Bounds from concavity in the attractive Hubbard model on the honeycomb lattice at n = 3/4

Spin-½ electrons move on an infinite two-dimensional lattice with sites A and B in each cell. Each cell's bonds, with the far end's cell offset in brackets, are A–B, B–A(1,0), B–A(0,1). Each site has three bonds.

  H = −Σ_bonds t T_ij + Σ_sites U d_i,

with T_ij = Σ_σ (c†_iσ c_jσ + h.c.), n_i = n_i↑ + n_i↓ and d_i = n_i↑ n_i↓. Here t = 1 and U = −4. There are n = 3/4 electrons per site, or 3/2 per cell, and e is the ground-state energy per site. What do energy bounds at other values of U prove about w = ⟨∂H/∂U⟩ per site, in any ground state at U = −4?

Bounds on e and w are rounded outwards (lower ones down, upper ones up). Gaps come from the printed numbers.

Here w = ⟨d_i⟩, averaged over equivalent terms. The ground state at U = −4 is a trial state at any other U, so e(U) ≤ e(−4) + (U + 4)w. A lower bound at a larger U therefore limits w from below, and one at a smaller U from above.

Lower bounds come from Anderson's argument. In a symmetry-averaged state equivalent terms have equal means, so one cell of H − μ Σ n_i has the same mean as any cluster operator h with the same total coefficient for each type of term. That mean is at least the lowest level of h over all particle numbers. All sites are equivalent. The coefficients are optimized on the sites A00 B00 A01 A10, and then on A01 B01 A02 A10 B10 A11 B11 A20, there with T_ij and S_i·S_j allowed on further pairs (S_i the spin at i), in 18 s a point. Sites are named by position, so B10 is site B of cell (1,0). Upper bounds are from mean-field states or strips in matrix-product states of bond dimension up to 64. The gap between the two is given relative to the energy that the upper bound gains over uncorrelated sites, filled at random so as to minimize just the on-site terms.

At U = −4, with sites numbered from 1 as listed, the coefficients on four sites, at μ = −2.22, round to
  h = −3(T_12 + T_23 + T_24)/3 − 0.66(d_1 + d_3 + d_4)/3 − 7.34 d_2 + 0.36(n_1 + n_3 + n_4)/3 + 4.08 n_2.
With 0, 1, 2, … electrons the lowest levels are about 0.00, −0.53, −1.622, −1.55, −1.621, −1.55, −1.620, 0.22, 0.88. The proved minimum gives e ≥ [−1.6224 − 2.22 × 1.5]/2 ≥ −2.477. A separate certificate, not shown, has less rounded coefficients, and its own minimum over all particle numbers gives −2.476.

At U = −8, the coefficients on four sites, at μ = −4.23, round to
  h = −3(T_12 + T_23 + T_24)/3 − 2.84(d_1 + d_3 + d_4)/3 − 13.16 d_2 + 1.54(n_1 + n_3 + n_4)/3 + 6.92 n_2.
The levels are about 0.00, 0.08, −0.839, −0.50, −0.835, −0.47, −0.818, 0.88, 0.92. The proved minimum gives e ≥ [−0.8388 − 4.23 × 1.5]/2 ≥ −3.592. A separate certificate with less rounded coefficients gives −3.591.

The table's other lower bounds, including all those on 8 sites, come from separate certificates that are not shown. Unless stated otherwise, what follows uses the better lower bound in each row.
U | lower bound, 4 sites | lower bound, 8 sites | upper bound | uncorrelated sites | gap
−16 | −6.285 | −6.229 | – | – | –
−12 | −4.892 | −4.807 | – | – | –
−8 | −3.591 | −3.461 | −3.354 | −3.000 | 30%
−6 | −3.004 | −2.853 | – | – | –
−4 | −2.476 | −2.321 | −2.121 | −1.500 | 32%
−3 | −2.237 | −2.090 | – | – | –
−2 | −2.021 | −1.883 | −1.694 | −0.750 | 20%
−1 | −1.834 | −1.702 | – | – | –
0 | −1.678 | −1.547 | – | – | –

The chords from U = −4 are:
  to −16: w ≤ (−2.121 + 6.229)/12 ≤ 0.343
  to −12: w ≤ (−2.121 + 4.807)/8 ≤ 0.336
  to −8: w ≤ (−2.121 + 3.461)/4 ≤ 0.335
  to −6: w ≤ (−2.121 + 2.853)/2 ≤ 0.366
  to −3: w ≥ (−2.090 + 2.121) ≥ 0.031
  to −2: w ≥ (−1.883 + 2.121)/2 ≥ 0.119
  to −1: w ≥ (−1.702 + 2.121)/3 ≥ 0.139
  to 0: w ≥ (−1.547 + 2.121)/4 ≥ 0.143
So 0.143 ≤ w ≤ 0.335, from U = 0 and −8. The trial state has 0.255 (uncertified). With four sites the range is 0.110 to 0.347. The short chord to −3 is not the best, and over so small a step the gap 0.2 amounts to 0.20 in w.

At U = −8 the best chords go to −4 and −16: w ≥ (−2.321 + 3.354)/4 ≥ 0.258 and w ≤ (−3.354 + 6.229)/8 ≤ 0.360, against 0.337 in the trial state.
At U = −2 the best chords go to 0 and −6: w ≥ (−1.547 + 1.694)/2 ≥ 0.073 and w ≤ (−1.694 + 2.853)/4 ≤ 0.290, against 0.173 in the trial state.
These two ranges overlap, so they do not prove that w changes at all. Concavity also fills in the table: e(−3.5) is at least the average of −2.321 and −2.090, so at least −2.206, and at most −2.121 + 0.5 × (0.335) ≤ −1.953.